Gap between bands 1 and 2 in the continuum model of graphene twisted by 1.1°, with a sublattice mass

Write wave vectors in the basis of two unit moiré reciprocal vectors, the second 60° anticlockwise of the first, so that G has integer entries and K = (1/3, 1/3). In one valley and in meV, layer 1 has 330 σ·p + 15 σz with p = k + G + K, and layer 2 has 330 σ·p + 15 σz with p = k + G − K. Tunnelling from 2 to 1 is T = Σ (120 σ·n) exp(iq·r), over q = (−1/3, −1/3), (2/3, −1/3), (−1/3, 2/3), where n is q's direction turned anticlockwise by 90°. Number the bands in order as …, −1, 1, …, continuing from the bare cones. Bound Δ = min E₂(k) − max E₁(k).

Bounds, including those on ‖W‖ and |k| below, are rounded outwards (lower ones down, upper ones up). Percentages and bounds on Δ come from the printed numbers.

T has two off-diagonal entries, each 120 times a sum of three phases. So W, which is all of H but the kinetic term, has ‖W‖ ≤ 3×120 + 15 = 375.

H has no lowest level, so a truncated matrix A gives no bound by itself. In the window |E| < 170, and for |k| ≤ 0.578, an omitted wave keeps a margin d = 330(|G ± K| − 0.578) − 375 − 170. If every d is positive, the omitted block of H − E has an inverse between ±1/d, even while W is being switched on. So by the Schur complement, with N states kept, bands 1 and 2 lie between levels N/2 + 1 and N/2 + 2 of A − R and the same levels of A + R, where R = Σ W|p⟩⟨p|W/d over the omitted states. A bound counts only if it falls inside the window. Where a coarse search puts the edges:

states | least d | E₁ at Γ, in A | certified | E₂ at Γ, in A | certified
24 | 330(√(7/3) − 0.578) − 545 ≈ −232 | 18.37 | no bound | 101.55 | no bound
48 | 330(√(13/3) − 0.578) − 545 ≈ −49 | 18.46 | no bound | 100.98 | no bound
108 | 330(√(25/3) − 0.578) − 545 ≈ 217 | 18.366 | [18.365, 18.368] | 101.107 | [101.106, 101.108]

In A, E₁ is too high with 48 states, and E₂ is too low with 48 states and too high with 24 states. Threefold rotations leave 1/3 of the zone, a polygon with corners Γ = (0, 0), M′ = (1/2, −1/2), M = (0, 1/2), K′ = (2/3, −1/3) and K = (1/3, 1/3).

k | bare cones | E₁ | E₂
Γ | 191, 191 | [18.3, 18.4] | [101.1, 101.2]
M′ | 95, 95 | [15.5, 15.6] | [135.5, 135.7]
K | 0, 191 | [14.9, 15.1] | [146.9, 147.1]
K′ | 0, 191 | [14.9, 15.1] | [146.9, 147.1]

A is affine in k. On a triangle, the top Ritz value of A + R in the centre's states up to band 1 is convex, and so greatest at a corner. Six triangles give E₁ ≤ 45.1:

corners | top Ritz value there
Γ, M, (1/6, 1/6) | 39.5, 32.6, 19.1
Γ, (1/3, −1/6), K | 39.5, 27.8, 45.1
Γ, M′, (1/3, −1/6) | 39.5, 32.6, 19.1
(1/6, 1/6), M, K | 23.0, 22.4, 21.5
(1/3, −1/6), M′, K′ | 23.0, 22.4, 21.5
(1/3, −1/6), K′, K | 25.4, 30.1, 42.8

For E₂, add to A − R a large multiple of the projector on the centre's states up to band 1. By its rank, the least eigenvalue is still at most the level that bounds E₂. That is concave, and so least at a corner. Six triangles give E₂ ≥ 78.1:

corners | least eigenvalue there
Γ, M, (1/6, 1/6) | 78.1, 123.1, 119.1
Γ, (1/3, −1/6), K | 78.1, 109.1, 123.2
Γ, M′, (1/3, −1/6) | 78.1, 123.1, 119.1
(1/6, 1/6), M, K | 116.9, 128.6, 142.9
(1/3, −1/6), M′, K′ | 116.9, 128.6, 142.9
(1/3, −1/6), K′, K | 113.5, 134.8, 119.6

Conversely, E₁ ≥ 18.3656 at Γ and E₂ ≤ 101.1075 there too, so Δ ≤ 82.7419. The slack is the distance to that, as a share of its size. Now bisect the worst cell repeatedly, each half keeping its parent's bound if that is better.

triangles | max E₁ ≤ | min E₂ ≥ | Δ ≥ | slack | time
6 + 6 | 45.1 | 78.1 | 33.0 | 60% | 0.2 s
24 + 24 | 23.1 | 100.5 | 77.4 | 6.5% | 0.9 s
100 + 100 | 18.57 | 101.10 | 82.53 | 0.26% | 4.3 s
400 + 100 | 18.3674 | 101.1060 | 82.7386 | 0.0040% | 11 s

So 82.7386 ≤ Δ ≤ 82.7419 meV. Discarding the cells whose bounds rule them out puts the maximum within 0.014 of Γ and the minimum within 0.0046 of Γ, up to symmetry.